Which solvable potential comes closest to a charge with two screening lengths in five dimensions?

In the continuum in five dimensions, H = −½∇² + V(r) in atomic units, with V(r) = −(4e^(−r) + 10e^(−4r))/r. With n radial nodes, bound the level (n = 0, ℓ = 0) by pointwise comparison with solvable potentials. Errors, in brackets, are relative to the binding energy.

Bounds are rounded outwards (lower ones down, upper ones up). Errors and the gap come from the printed numbers.

Let U be V plus the centrifugal term. If U − W ≥ c everywhere, min–max puts each level above c plus W's level, and U − W ≤ c puts it below. Each c is proved in interval arithmetic, for rounded parameters. Only some of the forms tried are listed. On each side the last is the best, leaving aside any that barely improves on a simpler one. Errors are measured from the middle of the node count's interval.

For n = 0, ℓ = 0, U = −(4e^(−r) + 10e^(−4r))/r + 1/r², and a validated node count gives −1.192 < E < −1.191.
- The Eckart form, W = ½[s(s − 1)α²/sinh²(αr) − bα coth(αr)], has the level ½[−b²/(2n + 2s)² − α²(n + s)²] if b > 2α(n + s)². With α = 2.5, s = 1.9 and b = 22.7: W = 5.34375/sinh²(2.5r) − 28.375 coth(2.5r) and U − W ≥ 27.776, tightest at r ≈ 0.62. Adding ½[−(22.7/3.8)² − 4.75²] ≈ −29.124 gives E ≥ −1.35 (13%).
- Eckart, with α = 2.3, s = 2 and b = 23.7: W = 5.29/sinh²(2.3r) − 27.255 coth(2.3r) and U − W ≤ 27.331, tightest at r ≈ 0.35 and 3.4. Adding ½[−(23.7/4)² − 4.6²] ≈ −28.133 gives E ≤ −0.80 (33%).
The gap is 46%. This is how far the two best curves lie from U:
r | 0.16 | 0.32 | 0.59 | 1 | 1.7
probability inside r | 2% | 15% | 50% | 83% | 98%
Eckart, below | 0.035 | 0.180 | 0.002 | 0.183 | 0.516
Eckart, above | 2.498 | 0.021 | 0.301 | 0.394 | 0.153